A strict-correlation bound on the ground state of five electrons hopping on 9 sites of a square lattice

A finite lattice model has five spin-½ electrons, at most two per site. The sites are A (2,0), B (1,1), C (2,1), D (2,2), E (1,3), F (2,3), G (3,3), H (0,4), J (1,4):

      A
    B C
      D
    E F G
  H J

The Coulomb pair energy 60/r is rounded to w = 60, 42, 30, 27, 21, 20, 19, 17, 15, 13 at squared distances r² = 1, 2, 4, 5, 8, 9, 10, 13, 17, 20. A pair on one site has w = 90. A trap 12r² around D gives the rounded site energies v = A 48, B 24, C 12, D 0, E 24, F 12, G 24, H 96, J 60. With n_i counting the particles on site i, the Hamiltonian is Ĥ = T + Σ v_i n_i + W, where W is the total repulsion and T hops with amplitude −t = −3 along the bonds AC, BC, CD, DF, EF, EJ, FG, HJ. E₀ is its lowest eigenvalue.

Bounds are rounded outwards (lower ones down, upper ones up). Gaps come from the printed numbers.

The pair energies are
   A  B  C  D  E  F  G  H  J
A 90 42 60 30 19 20 19 13 15
B    90 60 42 30 27 21 19 20
C       90 60 27 30 27 17 19
D          90 42 60 42 21 27
E             90 60 30 42 60
F                90 60 27 42
G                   90 19 27
H                      90 60
J                         90

Upper bounds. Without hopping, the best configuration (list of occupied sites) is ABDEG, with repulsion 42 + 30 + 19 + 19 + 42 + 30 + 21 + 42 + 42 + 30 = 317 and site energy 120, so E₀ ≤ 437. A trial vector from diagonalizing 3024 states of least |S_z| gives E₀ ≤ 433.52, with ⟨n⟩ = A 0.99, B 0.99, C 0.03, D 0.97, E 0.76, F 0.03, G 0.99, H 0.004, J 0.23 (rounding makes them total 4.99). Gaps are relative to the 3.48 that hopping gains.

Lower bounds. For any potential u, Ĥ = (T + Σ (v_i + u_i) n_i) + (W − Σ u_i n_i). The first part describes free fermions, and is at least the sum of its lowest filled levels, which are rounded down here. The second is classical, and is at least its minimum over the 882 configurations.
1. Take u = 0. The filled levels sum to −2·1.41 + 2·10.81 + 12.23 = 31.03. The classical minimum is 254, at ABEGH. So E₀ ≥ 285.03 (gap 4267%).
2. Take u = −v, which leaves bare hopping. The filled levels sum to −2·6.19 − 2·4.80 − 3.29 = −25.27. The classical minimum is 317 + 120 = 437, at ABDEG. So E₀ ≥ 411.73 (gap 626%).
3. Take the mean field of the trial occupations, Σ_{j≠i} w_ij ⟨n_j⟩ + 45⟨n_i⟩, rounded and shifted: u = (36, 60, 113, 80, 52, 104, 39, 0, 28). The filled levels sum to 2·62.82 + 2·75.05 + 79.55 = 355.29. The classical minimum is 388 − 434 = −46, at CCFFH. So E₀ ≥ 309.29 (gap 3570%).
4. Maximize over u, which is Kohn–Sham theory with the strictly correlated functional, and round: u = (32.6, 56.4, 81.1, 80.9, 58.4, 80.8, 56.5, 0, 26). The filled levels sum to 2·78.29 + 2·79.27 + 80.49 = 395.61. The classical minimum is 317 − 284.8 = 32.2, at ABDEG (tied with BCFGH and BCFGJ). So E₀ ≥ 427.81 (gap 164%).

Before u is rounded, mixtures of the free ground states and of the classical minima share one density, A 0.78, B 1.00, C 0.22, D 0.78, E 0.78, F 0.22, G 1.00, H 0.01, J 0.22 (uncertified; rounding makes them total 5.01). The gap of 5.71 has two sources: the trial vector lies 4.56 above step 4's sum of levels and 1.15 above its classical minimum. Eight of the vector's likeliest configurations are
configuration | repulsion W | Σu | W − Σu above its minimum | probability
ABDEG | 317 | 284.8 | 0 | 0.714
ABDGJ | 285 | 252.4 | 0.4 | 0.219
ABEFG | 328 | 284.7 | 11.1 | 0.013
ACDEG | 356 | 309.5 | 14.3 | 0.0090
BCDEG | 381 | 333.3 | 15.5 | 0.0086
ABCEG | 335 | 285 | 17.8 | 0.0067
ABFGJ | 293 | 252.3 | 8.5 | 0.0050
ABDFG | 363 | 307.2 | 23.6 | 0.0050

Changing the hopping, with u optimized anew and each gap relative to that hopping's gain:
t | E₀ ≥, with u = 0 | E₀ ≥, best u | E₀ ≤ | gap
1 | 289.4 | 435.790 | 436.561 | 176%
3 | 285.0 | 427.81 | 433.52 | 164%
10 | 251.1 | 382.59 | 405.26 | 71%
30 | 114.3 | 230.27 | 256.02 | 14%
100 | −452.5 | −349.63 | −321.01 | 3.8%